Quantum Max Cut on a tube of 3 stacked triangles, with weights

On 9 qubits, hᵢⱼ = (1 − SWAPᵢⱼ)/2 projects on a singlet. Bound the top eigenvalue λ of Σ w hᵢⱼ over the 15 edges:
w = 2 on 1–2, 1–3, 1–4, 2–3, 2–5, 3–6, 4–7, 5–8, 6–9, 7–8, 7–9, 8–9
w = 1 on 4–5, 4–6, 5–6

Bounds are rounded outwards (lower ones down, upper ones up). Percentages come from the printed bounds, and the share of λ that the matching achieves is rounded down.

Any state's score bounds λ from below. A maximum cut, {1,3,5,7,9} | {2,4,6,8}, misses 1–3, 4–6, 7–9, and scores 22/2 as a product state. Singlets on the matching 1–3, 4–7, 5–8, 6–9 leave 1/4 on the other edges, and score 8 + 19/4 = 12.75.

From above, a star of d edges has Σh ≤ (d+1)/2, so the positive parts of 2⟨h⟩ − 1 form a fractional matching. Its dual, yᵢ + yⱼ ≥ w with y = 1 on every vertex, gives λ ≤ (27 + 9)/2 = 18.

Squares of Hermitian operators are nonnegative, and expand by h² = h and {hᵢⱼ, hᵢₖ} = (hᵢⱼ + hᵢₖ − hⱼₖ)/2. Images are under the 12 symmetries generated by (2 3)(5 6)(8 9), (1 2)(4 5)(7 8) and (1 7)(2 8)(3 9).
  (3 − 2(h₁₄ + h₄₇))² = 9 − 6(h₁₄ + h₄₇) − 2h₁₇, weight 1, 3 images
  (8 − 5(h₁₄ + h₄₇) − (h₄₅ + h₄₆))² = 64 − 37.5(h₁₄ + h₄₇) − 9.5(h₄₅ + h₄₆) − 2.5(h₁₅ + h₁₆ + h₅₇ + h₆₇) − 12.5h₁₇ − 0.5h₅₆, weight 4, 3 images
  (3 − 2(h₁₂ + h₁₃ + h₂₃))² = 9 − 6(h₁₂ + h₁₃ + h₂₃), weight 26, 2 images
The weighted sum is ≥ 0, with constant 3×9 + 3×4×64 + 2×26×9 = 1263. Dropping non-edges, each coefficient of −h should reach 78w:
  1–2, 1–3, 2–3, 7–8, 7–9, 8–9: 26×6 = 156
  1–4, 2–5, 3–6, 4–7, 5–8, 6–9: 6 + 4×37.5 = 156
  4–5, 4–6, 5–6: 2×4×9.5 + 4×0.5 = 78
So λ ≤ 1263/78 < 16.1924.

Diagonalization certifies 15.04292 ≤ λ ≤ 15.04293. Measured from the lower end, the stars are 20% off and these squares 7.6%. At level k of a hierarchy, a semidefinite program finds the best sum of squares of degree-k polynomials in Paulis or swaps:
  Pauli level 1 (6 moments): λ ≤ 21.3751, 42% off
  swap level 1 (48 moments): λ ≤ 15.6291, 3.9% off
  Pauli level 2 (48 moments): λ ≤ 15.4447, 2.7% off
  swap level 1 plus products of two edges (153 moments, 0.2 s): λ ≤ 15.04352, 0.0040% off

Uncertified ⟨h⟩ at swap level 1 (in brackets, one of several top eigenstates, symmetrized), for one edge of each symmetry class: 0.49 (0.46) on 1–2, 0.71 (0.70) on 1–4, 0.40 (0.40) on 4–5. The relaxation puts 12.193 on the 36 pairs within {1…9}, where a total spin ≥ 1/2 allows (9 − 1)(9 + 3)/8 = 12. That constraint alone gives 15.5150, closing 19% of the gap.

Total spin 9/2 scores 0. For each lower total spin S, the top eigenvalue, and its bound from swap level 1 with ⟨hS²⟩ = S(S+1)⟨h⟩ imposed:
  S = 7/2, irrep [8,1], dimension 9 − 1 = 8: x/2 ≈ 5.186, where x² − 15x + 48 = 0; bound 5.496
  S = 5/2, irrep [7,2], dimension 36 − 9 = 27: 9.591; bound 10.378
  S = 3/2, irrep [6,3], dimension 84 − 36 = 48: 13.301; bound 13.667
  S = 1/2, irrep [5,4], dimension 126 − 84 = 42: 15.043; bound 15.513
Only S = 1/2 has a bound reaching λ.

By the printed squares alone, the matching achieves 12.75/16.1924 ≥ 78.7% of λ.